Freezing one spin at a time: a lower bound for a nine-site piece of the triangular lattice in the attractive Hubbard model

The sites, with one orbital each, lie on a triangular grid:

 1   2
   3   4   5
 6   7   8
   9

The 15 nearest-neighbour bonds are 1–2–3–4–5, 6–7–8, 1–3, 2–4, 3–6, 3–7, 4–7, 4–8, 5–8, 6–9 and 7–9. The Hamiltonian is H = −t Σ hᵢⱼ + U Σ nᵢ↑nᵢ↓, where hᵢⱼ = Σσ (c†ᵢσ cⱼσ + h.c.) hops along a bond. Here t = 1 and U = −4, so energies are in units of t.

We bound E₀, the lowest energy of this finite lattice model with four electrons, from below using only 9×9 matrices.

Bounds are rounded outwards (lower ones down, upper ones up), unless marked “about”. Gaps and percentages come from the printed numbers.

The one-electron levels are −3.745, −1.618 (twice), 0.396, 0.618 (twice), 1.349 and 2 (twice), so four free electrons leave an open shell, with two in the two orbitals at −1.618. Minimizing the one-body part and the interaction separately gives about −18.73. From above, the best determinant found gives −13.112 and a Lanczos vector of spin 0 over 1296 determinants gives E₀ ≤ −14.140, a correlation energy of 1.028.

Every multiplet has a state with two electrons of each spin. Write H = H↑ + H↓, where H↑ has the up spins' one-body terms and half of the interaction. The down electrons don't move in H↑ (a Falicov–Kimball model), so its minimum is found by freezing them on two sites, lowering those by 2, and filling the lowest two levels. H↓ has the same minimum. There are 36 patterns, in 12 symmetry classes, and all were bounded in interval arithmetic in <0.01 s. These are the lowest eight and the highest two. A bond is cut if just one of its ends holds a frozen electron.

frozen on | equivalent patterns | bonds cut | moving electrons there | energy ≥
{4, 6} | 3 | 8 | 1.23 | −7.2837
{3, 5} | 3 | 7 | 1.19 | −7.1690
{3, 4} | 3 | 8 | 1.15 | −7.0990
{2, 6} | 3 | 6 | 1.14 | −7.0751
{1, 4} | 3 | 7 | 1.19 | −7.0486
{5, 6} | 3 | 5 | 1.07 | −7.0117
{1, 3} | 3 | 5 | 1.02 | −7.0044
{2, 4} | 3 | 6 | 1.09 | −6.9826
{2, 5} | 3 | 5 | 1.07 | −6.8743
{1, 5} | 3 | 4 | 1.00 | −6.8268

With {4, 6} frozen, the filled levels are −4.515 and −2.769, and the next is −1.650. No pattern cuts more than its eight bonds. Before rounding, the filled levels add up to the table's first energy, so E₀ ≥ 2×(−7.2837) = −14.5674. That closes 91% of the distance from −18.73 to the upper bound and leaves 42% of the correlation energy.

Nothing yet makes the frozen and the moving electrons share one density, as the two spins do at Sᶻ = 0 in any multiplet. Adding Σ wᵢ(nᵢ↑ − nᵢ↓) to H↑ and subtracting it from H↓ leaves H unchanged, and keeps the halves mirror images. A moving electron now pays wᵢ and a frozen one −wᵢ. The table gives mean densities per spin and site for the pattern above, each rounded on its own, and tuned values of w, with w₁ = 0.

equivalent sites | frozen | moving | trial state | w
1, 5, 9 | 0 | 0.08 | 0.15 | 0
2, 6, 8 | 1/3 | 0.28 | 0.23 | −0.24
3, 4, 7 | 1/3 | 0.30 | 0.29 | −0.43

lowest patterns now | bonds cut | filled levels' sum ≥ | Σw over the pattern | energy ≥
{5, 6} | 5 | −7.4570 | −0.24 | −7.2170
{3, 5} | 7 | −7.6458 | −0.43 | −7.2158
{4, 6} | 8 | −7.8850 | −0.67 | −7.2150
{1, 5} | 4 | −7.1929 | 0 | −7.1929
{1, 2} | 3 | −7.4134 | −0.24 | −7.1734
{2, 6} | 6 | −7.6091 | −0.48 | −7.1291

So E₀ ≥ 2×(−7.2170) = −14.4340, and the gap shrinks by 31%, to 29% of the correlation energy. For other U and electron numbers N the same steps give:

U | N | a lowest pattern at w = 0 | bonds cut | E₀ ≥ | with tuned w | E₀ ≤ (determinant)
0.5 | 4 | {1, 2} | 3 | −10.663 | −10.606 | −10.556
2 | 4 | {1, 2} | 3 | −10.520 | −10.308 | −10.061
4 | 4 | {1, 2} | 3 | −10.399 | −10.051 | −9.426
8 | 4 | {1, 2} | 3 | −10.266 | −9.769 | −8.295
16 | 4 | {1, 2} | 3 | −10.153 | −9.539 | −6.918
−4 | 2 | {3} | 5 | −8.713 | −8.496 | −8.147
−4 | 6 | {2, 6, 8} | 9 | −20.065 | −19.950 | −18.136
−4 | 8 | {2, 5, 6, 7} | 11 | −23.614 | −23.552 | −21.741
−4 | 10 | {1, 4, 5, 6, 9} | 10 | −26.952 | −26.800 | −25.211